Vibrational levels v = 0 to 4 of ⁷¹Ga¹²C

The ⁴Σ⁻ state of ⁷¹Ga¹²C, not rotating and with electron spin ignored, is modelled in cm⁻¹ on the whole line by

H = −3.696 d²/dx² + V, V = 21070y² + 300y³ + 1900y⁴ + 1900y⁵ + 1200y⁶, y = 1 − e⁻ˣ < 1.

Here x = 1.5(r − 2.004) for a bond length r in Å, and the reduced mass 10.263 u gives the kinetic coefficient K = 3.696. V was fitted to CCSD(T)/def2-TZVPP energies from 1.75 to 2.49 Å (rms error 0.4 cm⁻¹ about its unrounded minimum) and made to keep a single well outside that range; the rounded numbers define H.

Enclose the eigenvalues E₀ < … < E₄. Could a single Morse curve have these 5 levels? All claims are about this model, not about experiment.

Bounds, including derived ones and any figure marked "at least", are rounded outwards (lower ones down, upper ones up). Unless stated otherwise, widths and differences come from the printed numbers.

A lower bound on E₄ from a trial function needs one on E₅ first. The Morse curve M = 21300(y + 0.0008)² − 10 lies under V, since V − M ≈ 9.986 − 34.08y − 230y² + 300y³ + 1900y⁴ + 1900y⁵ + 1200y⁶ is never negative for y ≤ 1 (Sturm's theorem). Its levels, 561.6077(v + ½) − 3.696(v + ½)² − 10, are lower bounds by the min–max principle: E₀ ≥ 269.8, E₁ ≥ 824.0, E₂ ≥ 1370.9, E₃ ≥ 1910.3, E₄ ≥ 2442.3 and E₅ ≥ 2967.0.

As trial functions take φ_v = exp(−(75.46 − v)x − 75.9e⁻ˣ) L_v^(150.92 − 2v)(151.8e⁻ˣ), with L a Laguerre polynomial. They are the eigenfunctions of a Morse curve close to 21292(y + 0.000791)², and their mean energies ε and variances σ² are rational. Kato's inequalities, ε − σ²/(β − ε) ≤ E_v ≤ ε + σ²/(ε − α) for E_(v−1) ≤ α < ε < β ≤ E_(v+1), pass each level's best bound so far to its neighbour. Going down, the first step is 2449.6902 − 47.27/(2967.0 − 2449.6902) for E₄. Going up from E₀ ≤ 278.411, the first step is 830.3283 + 14.87/551.9173 for E₁.

v | ε | σ² | lower | upper
0 | 278.4109 | 7.141 | 278.397 | 278.411
1 | 830.3283 | 14.87 | 830.301 | 830.356
2 | 1376.1259 | 15.94 | 1376.096 | 1376.156
3 | 1915.8869 | 18.83 | 1915.851 | 1915.922
4 | 2449.6902 | 47.27 | 2449.598 | 2449.779

Lehmann's method uses all functions at once: if (H − λ)(H − 2967.0) is negative on a j-dimensional space, at least j levels lie between λ and 2967.0, and as at most 5 lie below that, E_(5−j) > λ. Take exp(−(71.46 + k)x − 75.9e⁻ˣ) for k = 0, …, N − 1, which span φ₀ to φ₄ at N = 5. With Ritz values from above, the widths, in parts per million of the fundamental (551.9 cm⁻¹), are as follows. The first row is the table above, and the others are taken before rounding. Only the first row's time includes optimizing the exponents.

functions | E₀ | E₁ | E₂ | E₃ | E₄ | time
one each | 25 | 100 | 110 | 130 | 330 | 500 ms
N = 5 | 0.0075 | 0.054 | 7.7 | 26 | 160 | 8 ms
N = 9 | <0.001 | <0.001 | <0.001 | 0.0034 | 9.6 | 8 ms
N = 13 | <0.001 | <0.001 | <0.001 | <0.001 | <0.001 | 10 ms

Combining the same 5 functions divides the width by 3300 for E₀, and by 2.1 for E₄. For v = 2, ε is provably below E_v (by 0.0032), so the mean alone would have been a false upper bound. The best of these enclosures for ⁷¹Ga¹²C, rounded outwards, are:

v | E_v | E_v − 2E_(v−1) + E_(v−2)
0 | [278.39975, 278.39976] | –
1 | [830.32487, 830.32488] | –
2 | [1376.12905, 1376.12906] | [−6.12096, −6.12092]
3 | [1915.88197, 1915.88198] | [−6.05128, −6.05124]
4 | [2449.64720, 2449.64721] | [−5.98771, −5.98767]

A Morse spectrum has equal second differences, so these levels are not one. Extrapolating it from the lowest three gives 6E₂ − 8E₁ + 3E₀ for v = 4. That lies in [2449.37451, 2449.37468], and is too low by at least 0.27 cm⁻¹.

Gaps and ratios use the printed bounds unless stated. Intermediate decimals and uncertified values are each rounded from full precision.